Moment hierarchy for a compass–Heisenberg-type model on a bond-depleted face-centred cubic lattice, K = (−1, −1), J = 0.1

Spins 1/2 with Pauli matrices σ = (X, Y, Z) sit on an infinite face-centred cubic lattice with 1/3 of its bonds removed. Its 3D cell has three sites (A1 to A3), and A3(−1,0,1) is A3 shifted by (−1,0,1) cells. Each cell's twelve bonds form two symmetry classes:
class 1, K₁ = −1: x-bonds A1–A2, A1–A3(−1,0,1), A2–A3(−1,0,0); y-bonds A1–A2(0,−1,0), A1–A3(0,−1,1), A2–A3 (making a connected net)
class 2, K₂ = −1: z-bonds A1–A1(0,1,0), A1–A1(1,−1,0), A2–A2(1,0,0), A2–A2(0,1,0), A3–A3(1,0,0), A3–A3(1,−1,0) (making sheets)
H = Σ K σᵞᵢσᵞⱼ + J Σ σᵢ·σⱼ counts each bond once, with J = 0.1. Here γ is the bond's own axis. Bound the ground-state energy per site, e.

Bounds and proved ranges are rounded outwards (lower ends down, upper ends up), and a tiny safety margin can shift even round values. Gaps and percentages come from the printed numbers.

Let k₁, k₂ be the means of ⟨σᵞσᵞ⟩ over each class and c₁, c₂ those of ⟨σ·σ⟩ over each class. Then e = −2k₁ − 2k₂ + 0.2 c₁ + 0.2 c₂. A symmetry that permutes the bonds' axes permutes X, Y and Z with them, by a rotation that includes time reversal if the permutation is odd. One bond is diagonal in Bell states, with levels 0.7, 1.1, −0.9, −0.9. Term by term, e ≥ −4 × 0.9 = −3.6000.

Any state bounds e from above. These repeat a unit along the given cell vectors, perhaps with commuting or disjoint gates on top, so that interval arithmetic can evaluate them on the infinite lattice.
optimized unit | repeated by | e ≤
three unentangled spins | (1,0,0) (0,1,0) (0,0,1) | −1.8666
three spins with 12 commuting gates exp(−iθSᶻSᶻ), one a bond, in local axes | (1,0,0) (0,1,0) (0,0,1) | −1.9670
one 15-site cluster | (2,−1,0) (1,2,0) (1,−1,−1) | −1.9232
one 15-site cluster joined by three 4-site and one 3-site gate | (2,−1,0) (1,2,0) (1,−1,−1) | −1.9495

The matrix ⟨P†Q⟩ over any list of operators is positive semidefinite in every state. A ground state averaged over symmetries keeps its energy, so entries can be equated under translations and 6 point operations, and many vanish or coincide by spin symmetries and time reversal. Optimizing over the remaining entries, or moments, is a semidefinite program, whose dual certificate is verified in interval arithmetic. The list is centred on A1, with 1 included, and reach is the sum of an operator's sites' distances from the centre, in bonds. For example, with A1, A2, A2(0,−1,0), A1(0,1,0) as sites 0 to 3, the matrix's real part includes
P \ Q | X₀ | X₁ | X₂ | iZ₀Y₂ | iZ₀Y₃
X₀ | 1 | k₁ | ⟨X₀X₂⟩ | k₁ | ⟨Y₀Y₃⟩
X₁ | k₁ | 1 | ⟨Y₀Y₃⟩ | 0 | 0
X₂ | ⟨X₀X₂⟩ | ⟨Y₀Y₃⟩ | 1 | −⟨Z₀Z₂⟩ | 0
iZ₀Y₂ | k₁ | 0 | −⟨Z₀Z₂⟩ | 1 | ⟨Y₂Y₃⟩
iZ₀Y₃ | ⟨Y₀Y₃⟩ | 0 | 0 | ⟨Y₂Y₃⟩ | 1

rung | operators added (how many) | moments | e ≥ | relative gap to −1.9670 | uncertified k₁, k₂, c₁, c₂ | seconds
1 | X, Y, Z to reach 1 (27); H's own bond strings to reach 1 (24) | 33 | −2.2190 | 13% | 0.33, 0.86, −0.08, 0.85 | <0.1
2 | X, Y, Z to reach 3 (345); H's own bond strings to reach 2 (42) | 793 | −2.2157 | 13% | 0.33, 0.86, −0.04, 0.85 | 1
3 | other Pauli strings on bonds to reach 2 (84) | 1036 | −2.0954 | 6.5% | 0.12, 0.95, −0.71, 0.95 | 2
4 | X, Y, Z to reach 4 (753) | 1778 | −2.0932 | 6.4% | 0.12, 0.95, −0.72, 0.96 | 20

Starting from rung 3's −2.0954, each group of operators is either dropped or extended by one shell:
operators | e ≥ if dropped | next reach (how many) | moments | e ≥ if extended
X, Y, Z | −2.2184 | 4 (753) | 1778 | −2.0932
H's own bond strings | −2.0954 | not run | – | –
other Pauli strings on bonds | −2.2157 | not run | – | –
Dropping X, Y, Z costs most, 0.123 or 96% of that rung's gap.

Rung 4 raises the −3.6000 found by hand to −2.0932, with a separate certificate that isn't printed. So −2.0932 ≤ e ≤ −1.9670, which is 0.1004 to 0.2266 below the unentangled state's −1.8666. Minimizing and maximizing a mean under rung 3 and e ≤ −1.9670 bounds it too.
symmetry-averaged mean | rung 4, uncertified | best trial state | proved range
k₁ | 0.121 | 0.112 | −0.020 to 0.301
k₂ | 0.949 | 0.948 | ≥ 0.726
c₁ | −0.723 | −0.185 | not run
c₂ | 0.956 | 0.949 | ≥ 0.630

At other values of J, rung 3 and a state with commuting gates, its repeating unit and angles chosen afresh for each row, give these bounds, beside the rung's uncertified means:
J | e ≥ | e ≤ | relative gap | k₁ | k₂ | c₁ | c₂
−0.5 | −4.0768 | −4.0621 | 0.36% | 0.08 | 0.98 | 0.99 | 0.98
−0.3 | −3.2937 | −3.2774 | 0.50% | 0.10 | 0.97 | 0.98 | 0.97
−0.1 | −2.5241 | −2.5024 | 0.87% | 0.13 | 0.94 | 0.96 | 0.93
0.3 | −2.0250 | −2.0199 | 0.25% | 0.06 | 0.98 | −0.86 | 0.98
0.5 | −2.0001 | −1.9999 | 0.010% | 0.00 | 1.00 | −1.00 | 1.00
0.9 | −2.4617 | −2.2026 | 12% | 0.14 | −0.04 | −0.31 | −0.95